A local average in the attractive lattice gas on the bilayer square lattice

The infinite bilayer square lattice has sites A and B in each cell (x,y). The bonds are A–A(1,0), A–A(0,1), A–B, B–B(1,0), B–B(0,1) and their translates, where a bare letter means cell 0. Each site holds n = 0 or 1 particles. The Boltzmann weight has a factor (5/2)^(nᵢnⱼ) for each bond and (1/10)^nᵢ for each site. Bound ⟨nᵢ⟩ on site A, averaged over the lattice's symmetries, in any periodic Gibbs state.

Bounds are rounded outwards (lower ones down, upper ones up), and the gaps between them come from the printed numbers.

Averaging over lattice symmetries keeps a state Gibbs. In a Gibbs state any finite set of free sites has Boltzmann probabilities given its boundary (the Dobrushin–Lanford–Ruelle equations), but the boundary's distribution is unknown. So any quantity's average lies between its least and greatest conditional mean, and terms that average to zero by symmetry may be added to it first. The tables give these conditional means, with one boundary state for each distinct row of means, and in each ⟨X⟩ is the wanted average.

Let site 0 = A be free, with the boundary 1 = A(1,0), 2 = A(−1,0), 3 = A(0,1), 4 = A(0,−1), 5 = B. Take X = n₀ and Y = (n₁ + n₂ + n₃ + n₄ + n₅)/5. By symmetry ⟨X⟩ = ⟨Y⟩.
boundary | odds 0:1 | X | Y | X + (5/4)(X − Y) | X + 7(X − Y)
00000 | 10:1 | 1/11 | 0 | 0.205 | 0.727
00001 | 4:1 | 1/5 | 1/5 | 1/5 | 0.200
00011 | 8:5 | 5/13 | 2/5 | 0.365 | 0.277
00111 | 16:25 | 25/41 | 3/5 | 0.622 | 0.678
01111 | 32:125 | 125/157 | 4/5 | 0.791 | 604/785
11111 | 64:625 | 625/689 | 1 | 0.791 | 0.257
X + (5/4)(X − Y) is least at 00001, so ⟨X⟩ ≥ 1/5. X + 7(X − Y) is greatest at 01111, so ⟨X⟩ ≤ 604/785.

Let sites 0 = A and 1 = B be free, with the boundary 2 = A(1,0), 3 = A(−1,0), 4 = A(0,1), 5 = A(0,−1), 6 = B(1,0), 7 = B(−1,0), 8 = B(0,1), 9 = B(0,−1). Take X = (n₀ + n₁)/2 and Y = (n₂ + n₃ + n₄ + n₅ + n₆ + n₇ + n₈ + n₉)/8. By symmetry ⟨X⟩ = ⟨Y⟩.
boundary | odds 00:01:10:11 | X | Y | X + 2(X − Y) | X + 6(X − Y)
00000000 | 40:4:4:1 | 5/49 | 0 | 0.306 | 0.714
00000001 | 80:20:8:5 | 19/113 | 1/8 | 0.254 | 0.427
00000011 | 160:100:16:25 | 83/301 | 1/4 | 0.327 | 0.430
00000111 | 320:500:32:125 | 391/977 | 3/8 | 0.451 | 0.551
00001111 | 640:2500:64:625 | 0.498 | 1/2 | 0.494 | 0.486
00010001 | 32:8:8:5 | 13/53 | 1/4 | 25/106 | 0.217
00010011 | 64:40:16:25 | 53/145 | 3/8 | 0.347 | 0.309
00010111 | 128:200:32:125 | 241/485 | 1/2 | 0.491 | 0.478
00011111 | 256:1000:64:625 | 0.5949 | 5/8 | 0.535 | 0.414
00110011 | 128:80:80:125 | 205/413 | 1/2 | 0.489 | 0.475
00110111 | 256:400:160:625 | 0.628 | 5/8 | 0.634 | 0.646
00111111 | 512:2000:320:3125 | 0.7193 | 3/4 | 0.658 | 0.535
01110111 | 512:800:800:3125 | 0.7494749 | 3/4 | 0.748 | 0.74632
01111111 | 1024:4000:1600:15625 | 0.8281 | 7/8 | 0.734 | 0.547
11111111 | 2048:8000:8000:78125 | 0.8955 | 1 | 0.687 | 0.269
X + 2(X − Y) is least at 00010001, so ⟨X⟩ ≥ 25/106. X + 6(X − Y) is greatest at 01110111, so ⟨X⟩ ≤ 0.7464.

Using every such identity gives a linear program for the boundary states' probabilities. Each row below adds one set of free sites, which replaces any that it contains. Gaps are relative to |⟨nᵢ⟩|, which is 0.476 at the Monte Carlo estimate.
region added | unknowns | ⟨nᵢ⟩ ≥ | ⟨nᵢ⟩ ≤ | gap | time
each single site | 12 | 0.200 | 0.768 | 119% | 0.02 s
A, B | 34 | 0.238 | 0.746 | 107% | 0.02 s
A, A(0,1) | 122 | 0.340 | 0.616 | 58% | 0.07 s
A, A(1,0), A(0,1) | 578 | 0.388 | 0.564 | 37% | 0.8 s
A, B, A(0,1) | 1,120 | 0.402 | 0.551 | 31% | 6 s
A, B, A(1,0), A(0,1) | 1,056 | 0.414 | 0.539 | 26% | 4 s
A(1,−1), A, A(1,0), B(1,0), A(2,0), A(1,1) | 618 | 0.424 | 0.530 | 22% | 2 s

In row 3, the range is [0.102, 0.896] from one region and its own symmetries alone, [0.237, 0.747] with identities between single sites and [0.307, 0.663] with those between pairs. With the weight (5/2)^(nᵢnⱼ) changed to w^(nᵢnⱼ), row 3 gives [0.105, 0.107] at w = 4/3, [0.127, 0.132] at w = 5/3, [0.986, 0.989] at w = 4 and [0.998, 0.999] at w = 6.